Delsarte–Yudin and Cohn–Woo three-point bounds for 13 particles on the sphere S⁶ with the Yukawa repulsion exp(−r)/r

N = 13 classical particles lie on the unit sphere in ℝ⁷, and r is the chord between two. The energy E sums exp(−r)/r over all 78 pairs, and E₀ is its minimum.

Bounds are rounded outwards (lower ones down, upper ones up). The percentages that pairs and triples leave or close come from the printed bounds.

Write exp(−r)/r as f(t), with t = x·y = 1 − r²/2. The zonal polynomials of S⁶ are P₁ = t, P₂ = (7t² − 1)/6, P₃ = (3t³ − t)/2, P₄ = (33t⁴ − 18t² + 1)/16, … By the addition theorem, each structure factor S_k = 1 + (2/13) Σ_pairs P_k(t) is a sum of squares. For h = Σ c_k P_k,
E = 84.5 c₀ − 6.5 h(1) + Σ_pairs (f − h) + 6.5 Σ_(k≥1) c_k S_k,
so E₀ ≥ 84.5 c₀ − 6.5 h(1) if h ≤ f and c₁, c₂, … ≥ 0.

Where should h touch f? The uniform moments are ⟨t^j⟩ = 0, 1/7, 0, … If S₁ to S_m vanished, a particle's 12 partners would have Σ t^j = 13⟨t^j⟩ − 1 = −1, 6/7, −1, … up to j = m. Rule m, the Gauss or Radau quadrature for these sums, puts w partners at each root t of a polynomial. As f's derivatives are nonnegative, its Hermite interpolant there is an h ≤ f. Each has c_k ≥ 0, and proves E₀ ≥ 6.5 Σ w f. The last column is the rule's own 1 + Σ w P_(m+1)(t), which no real configuration can make negative. All entries are calculated from the unrounded t and w.
m | polynomial | t (w) | f(t) | lower bound | S_(m+1)
1 | 12t + 1 | −1/12 (12) | 0.1559 | 12.160 | −0.90
2 | (t + 1)(77t + 1) | −1 (0.86), −0.013 (11.14) | 0.06767, 0.1692 | 12.6366 | 0.22
At m = 3, 35t² + 42t + 1 has a root outside (−1, 1). Rule 2 has S₄ = 2.5, S₅ = 0.10, S₆ = 1.5, S₇ = 0.18, S₈ = 2.1, and nothing negative up to k = 14, so by duality those degrees add nothing.

For an explicit h of degree 2, round the nodes to −1, 0, 0 (doubled where h is tangent). Calculated unrounded and shown to 6 decimals, f's divided differences are
order 0: 0.067668, 0.171909, 0.171909
order 1: 0.104242, 0.207513
order 2: 0.103271
h = 0.067668 + 0.104242(t + 1) + 0.103271(t + 1)t
= 0.171909 + 0.207513t + 0.103271t²
= 0.186663 + 0.207513 P₁ + 0.088518 P₂.
Here f − h = (t + 1)t² f⁽³⁾(ξ)/6 ≥ 0, h(1) = 0.482694 and E₀ ≥ 12.635.

Could real particles follow rule 2? Call its shells A, B. The polynomials ℓ_a = Σ ℓ_ak P_k that are 1 on shell a and 0 on the others are −0.0132 − 1.0132 P₁, 1.0132 + 1.0132 P₁. Sums of their products would be uniform averages, so a pair in shell c, at t, would carry 13 Σ ℓ_ak ℓ_bk P_k(t)/n_k − ℓ_a(1)δ_bc − ℓ_b(1)δ_ac triangles with the other sides a and b, where n_k = 1, 7 counts harmonics. The table uses the unrounded t and ℓ.
ab on c | Gram determinant | count
AA on A | −4 | 0.149
AB on A | −1.026 | −0.293
BB on A | −0.001 | 11.438
AA on B | −1.026 | −0.023
AB on B | −0.001 | 0.878
BB on B | 0.999 | 9.267
The count is negative for AB on A and AA on B. The count is positive, although a negative determinant forbids the triangle, for AA on A, BB on A and AB on B.

For three distinct particles x, y, z let u = x·y, v = x·z, p = y·z − uv and q = (1 − u²)(1 − v²). The zonal polynomials of the azimuths about x become Q₀ = 1, Q₁ = p, Q₂ = (6p² − q)/5, Q₃ = (8p³ − 3pq)/5, Q₄ = (80p⁴ − 48p²q + 3q²)/35, Q₅ = (24p⁵ − 20p³q + 3pq²)/7, … Averaged over triples, M_k[i, j] = 11⟨u^i v^j Q_k⟩ + ⟨u^(i+j) (1 − u²)^k⟩ is positive semidefinite, by the same addition theorem, and the Gram determinant requires q ≥ p². A semidefinite program adds this up to total degree D, and interval arithmetic verifies its bound.
D | moments | nearest shells t (w) with w > 0.06, uncertified | lower bound | seconds
4 | 10 | −1 (0.9), −0.12 (0.8), −0.004 (10.3) | 12.6481 | 0.08
6 | 22 | −0.97 (0.9), −0.08 (1.3), 3×10⁻⁵ (9.7) | 12.6584 | 0.3
8 | 40 | −1 (0.5), −0.98 (0.3), −0.48 (0.4), −0.003 (10.8) | 12.6683 | 0.7
10 | 66 | −1 (0.8), −0.39 (0.5), 0 (10.7) | 12.66861 | 1.4
12 | 101 | −1 (0.8), −0.39 (0.5), 0 (10.7) | no gain | 1.9
14 | 146 | −1 (0.8), −0.39 (0.5), 0 (10.7) | no gain | 5.5

The best of 1000 numerical descents has, numerically, 2 kinds of site (10 + 3). Its pairs lie at t = −1 (×5), −1/2 (×3), 0 (×70), where f = 0.06767, 0.1021, 0.1719. Its verified energy gives 12.66861 ≤ E₀ ≤ 12.67844. Random positions average 16.809, so the correlation energy (the amount that the upper bound saves) is 4.131. Pairs alone leave 1.0% of the correlation energy. Triples close 27.5% of that at D = 4, 52.1% at D = 6, 75.8% at D = 8, 76.5% at D = 10, 76.5% at D = 12 and 76.5% at D = 14, leaving 0.24%.

At D = 6 the gain over pairs (uncertified) falls to 17% without M₁ and 26% without M₂. It stays above 95% without any one of q ≥ p², M₀ and M₃. At D = 14, S₁ to S₄ are 0, 0.018, 0.26, 2.4 in the relaxed optimum (where 0 means under 10⁻⁴) and 0, 0.032, 0.26, 2.4 in the trial. On the trial, the certificate's slack comes from M₂ (97%) and smaller terms (3%). No pair's slack can exceed the gap, so interval bounds on it show that a ground state has every r ≥ 1.07.